A one-dimensional cluster A₂BC with contact forces

The real line holds two bosons A of mass 2, one particle B of mass 5 and one particle C of mass 2. H = Σpᵢ²/2mᵢ + Σgᵢⱼδ(xᵢ − xⱼ) over six pairs (ħ = 1), where g(AA) = −2, g(AB) = −2, g(AC) = −3 and g(BC) = −1. Is A₂BC stable, and where is the bottom E of its spectrum?

Decimal bounds, including those on the margin of stability, are rounded outwards (lower ones down, upper ones up). Percentages come from the printed bounds.

A pair of reduced mass μ has the cusp exp(−κ|x|), with κ = −μg: κ(AA) = 2 × 1 = 2, κ(AB) = 2 × 10/7 = 20/7, κ(AC) = 3 × 1 = 3 and κ(BC) = 1 × 10/7 = 10/7. So A₂ is bound at −½ × 2 × 2 = −2, AB is bound at −½ × 20/7 × 2 = −20/7, AC is bound at −½ × 3 × 3 = −9/2 and BC is bound at −½ × 10/7 × 1 = −5/7.

Hall–Post: the internal kinetic energy is the sum of the pairs' relative ones with weights (mᵢ + mⱼ)/11, and each weight divides that pair's energy. That gives E ≥ −2/(4/11) − 2 × (20/7)/(7/11) − 2 × (9/2)/(4/11) − (5/7)/(7/11) = −7909/196 ≥ −40.3521.

Barta: E is at least the least Hψ/ψ of any positive ψ. The product ψ of the six cusps cancels every δ, and decays in each gap at the rate a = Σκ of the pairs spanning it. With vᵢ = −∂ᵢ ln ψ/mᵢ, the six orderings up to reflection have
ordering | a | v | Hψ/ψ = −Σ½mv² | probability, rounded to sum to 1
AABC | 55/7, 82/7, 52/7 | −55/14, −27/14, 6/7, 26/7 | −3025/196 − 729/196 − 90/49 − 676/49 = −487/14 | 0.1390
AACB | 55/7, 82/7, 50/7 | −55/14, −27/14, 16/7, 10/7 | −3025/196 − 729/196 − 256/49 − 250/49 = −2889/98 | 0.1446
ABAC | 55/7, 65/7, 52/7 | −55/14, −2/7, 13/14, 26/7 | −3025/196 − 10/49 − 169/196 − 676/49 = −2969/98 | 0.1753
ABCA | 55/7, 65/7, 55/7 | −55/14, −2/7, 5/7, 55/14 | −3025/196 − 10/49 − 25/49 − 3025/196 = −3095/98 | 0.1658
ACAB | 55/7, 65/7, 50/7 | −55/14, −5/7, 15/14, 10/7 | −3025/196 − 25/49 − 225/196 − 250/49 = −2175/98 | 0.1824
BAAC | 50/7, 65/7, 52/7 | −10/7, −15/14, 13/14, 26/7 | −250/49 − 225/196 − 169/196 − 676/49 = −2049/98 | 0.1929
The least value, in AABC, proves E ≥ −487/14 ≥ −34.7858. The probabilities go as 1/Πa, and averaging with their unrounded values gives E ≤ −109465/3948 ≤ −27.7266.

The v need not be a gradient. Squaring ∂ᵢ + mᵢvᵢ proves E ≥ −max Σ½mv² whenever the separation speeds of two neighbours, before and after their exchange, add up to at least −2g: 4 for AA, 4 for AB, 6 for AC and 2 for BC. The optimum rounds to this, with v reversed and negated in mirror images.
ordering | v | Σ½mv²
AABC | −3.66, −1.66, 0.85, 3.19 | 28.13355
AACB | −3.88, −1.88, 1.89, 1.55 | 28.16715
ABAC | −3.52, −0.5, 0.99, 3.77 | 28.2084
ABCA | −3.55, −0.37, 0.63, 3.85 | 28.16415
ACAB | −4.2, −1.26, 0.97, 1.79 | 28.17875
BAAC | −1.82, −0.84, 1.16, 4.22 | 28.1406
In ABAC, for instance, AB has 3.02 + 0.98 = 4 with BAAC, BA has 1.49 + 2.51 = 4 with AABC and AC has 2.78 + 3.22 = 6 with ABCA. Hence E ≥ −28.2084.

For an upper bound, let the rate in a gap depend freely on the two groups that it separates: a = 7.7 for A–ABC, 8.1 for B–A₂C, 7.5 for C–A₂B, 11.4 for A₂–BC and 9.7 for AB–AC.
ordering | probability | v | Σ½mv² | contacts Σga
AABC | 0.1550 | −3.85, −1.85, 0.78, 3.75 | 33.83 | −15.4 − 22.8 − 7.5 = −45.7
AACB | 0.1435 | −3.85, −1.85, 1.65, 1.62 | 27.53 | −15.4 − 34.2 − 8.1 = −57.7
ABAC | 0.1822 | −3.85, −0.4, 1.1, 3.75 | 30.50 | −15.4 − 19.4 − 22.5 = −57.3
ABCA | 0.1774 | −3.85, −0.4, 1, 3.85 | 31.05 | −15.4 − 9.7 − 23.1 = −48.2
ACAB | 0.1687 | −3.85, −1, 0.8, 1.62 | 23.02 | −23.1 − 29.1 − 16.2 = −68.4
BAAC | 0.1732 | −1.62, −0.8, 1.1, 3.75 | 22.47 | −16.2 − 19.4 − 22.5 = −58.1
The unrounded entries give E ≤ −27.9213, and sums of 3, 8 and 24 such functions, with identical particles told apart and then symmetrized, give −27.9564, −28.0242 and −28.0328 (1.3 s).

Against E ≤ −28.0328, relative gaps are 44% for Hall–Post, 24% for Barta and 0.48% for the unrounded v, whose bound is −28.1665 (20 ms). Uncertified, the optimum's multipliers (and the trial state) give probability 0.194 (0.189) to ABAC, 0.190 (0.181) to ABCA and 0.173 (0.164) to AABC, the trial state's three likeliest orderings, while ⟨δ⟩ is 3.99 (3.97) for AA, 4.56 (4.53) for AB, 4.37 (4.34) for AC and 3.91 (3.99) for BC.

The same bound on the fragments gives thresholds of at least −14.4148 for B + A₂C, at least −10.3422 for A + ABC, at least −10.2910 for C + A₂B, −103/14 for AB + AC and −19/7 for A₂ + BC. So A₂BC is stable, by at least 13.6180, or about 49% of |E|.